Closed-walk bounds for the Γ-matrix Kitaev model on a four-coordinated tetragonal net, K = (1, 2)

Spins 3/2, each with five anticommuting Hermitian matrices Γ that square to 1, sit on an infinite four-coordinated tetragonal net. Its 3D cell has eight sites (A1 to A8), and A8(0,−1,0) is A8 shifted by (0,−1,0) cells. Each cell's 16 bonds form two symmetry classes:
class 1, K₁ = 1: A1–A2, A1–A8(0,−1,0), A2–A6(−1,−1,−1), A3–A4(0,0,1), A3–A7, A4–A5, A5–A7(1,0,0), A6–A8 (making chains)
class 2, K₂ = 2: A1–A3, A1–A5, A2–A4, A2–A7(0,−1,−1), A3–A6, A4–A8(0,−1,−1), A5–A6, A7–A8 (making squares)
A site uses a different Γ for each of its bonds in H = Σ K ΓᵢΓⱼ. Bound the ground-state energy per site, e, without assuming a flux sector.

Bounds are rounded outwards (lower ones down, upper ones up), and any percentage after “over” down. Gaps come from the printed bounds.

Kitaev's mapping turns H into free Majorana fermions with conserved bond signs uᵢⱼ = −uⱼᵢ = ±1. For the best signs, e = −⟨|ε|⟩/2, averaged over the eigenvalues ε of Mᵢⱼ = iKuᵢⱼ. Row sums show |ε| ≤ 6. The moments μₙ = ⟨εⁿ⟩ count closed walks, and odd loops cancel against their reverses. Let w₁, w₂, w₃ be the mean product of iu around these loops, from −1 (π flux) to 1:
w₁: A1–A3–A6–A5, two squares a cell
w₂: A1–A2–A4–A5, four squares a cell
w₃: A1–A2–A4–A5–A6–A3, eight hexagons a cell
With ΣK² = 10 at A1,
  μ₂ = 10
  μ₄ = 166 + 32w₁ + 16w₂
  μ₆ = 3220 + 1152w₁ + 720w₂ + 192w₃
  μ₈ = 68230 + 33792w₁ + 24480w₂ + 11776w₃ + 1440v
where −1 ≤ v ≤ 1 averages the 28 further loops a cell that 8 steps can trace.

Cauchy–Schwarz gives e ≥ −√μ₂/2 ≥ −1.5812. An even polynomial that touches t = |ε| from above at 3 and 4 uses more:
  8784 + 2245t² − 62t⁴ + t⁶ − 8232t = (t − 3)²(t − 4)²(61 + 14t + t²) ≥ 0.
Averaging gives 8232⟨|ε|⟩ ≤ 24162 − 832w₁ − 272w₂ + 192w₃, which is at most 25458, at w₁ = −1, w₂ = −1 and w₃ = 1. So e ≥ −4243/2744 > −1.5463.

For a trial sector, take u = 1 along each bond as listed, but −1 on A2–A6(−1,−1,−1), A6–A8, A1–A5 and A2–A4, repeated in every cell. Then w₁ = −1, w₂ = −1 and w₃ = 1, and this sector has μ₄ = 118 and μ₆ = 1540. Hölder's inequality gives e ≤ −√(μ₂³/μ₄)/2 ≤ −1.4555, and polynomials under |ε| of degree 8, 12 and 32 give −1.5320, −1.5395 and −1.5414. An uncertified band sum is −1.5415.

Any even polynomial above |ε| on [0, 6] bounds e from below once every loop is given its worst flux. A linear program picks one of each degree, and Sturm's theorem checks it. The last two columns describe the uncertified optimum, and like the gap they use the loop relations.
degree | loop types | e ≥ | with loop relations | relative gap to −1.5414 | touches at t | w₁, w₂, w₃
2 | 0 | −1.5812 | −1.5812 | 2.6% | 3.2 | –
4 | 2 | −1.5637 | −1.5637 | 1.4% | 3.1, 6.0 | −1, −1
6 | 3 | −1.5434 | −1.5434 | 0.13% | 2.4, 3.8 | −1, −1, 1
8 | 8 | −1.5434 | −1.5429 | 0.097% | 2.4, 3.7, 6.0 | −1, −1, 1
10 | 22 | −1.5434 | −1.5418 | 0.026% | 2.2, 3.2, 3.9 | −1, −1, 1
12 | 99 | −1.5434 | −1.5417 | 0.019% | 2.1, 3.1, 3.9, 6.0 | −1, −1, 1
The 2404 loop relations at degree 12 are among the linear inequalities that follow when two loops' signs fix that of a third.

The best lower bound is the table's entry for degree 12 with loop relations, from a separate polynomial that isn't printed. So −1.5417 ≤ e ≤ −1.5414. At degree 12 with the loop relations, w₁ ≥ −0.99 would force e ≥ −1.5408, so over 99% of those squares have π flux; and w₂ ≥ −0.98 would force e ≥ −1.5411, so over 99% of those squares have π flux; and w₃ ≤ 0.98 would force e ≥ −1.5411, so over 99% of those hexagons have zero flux.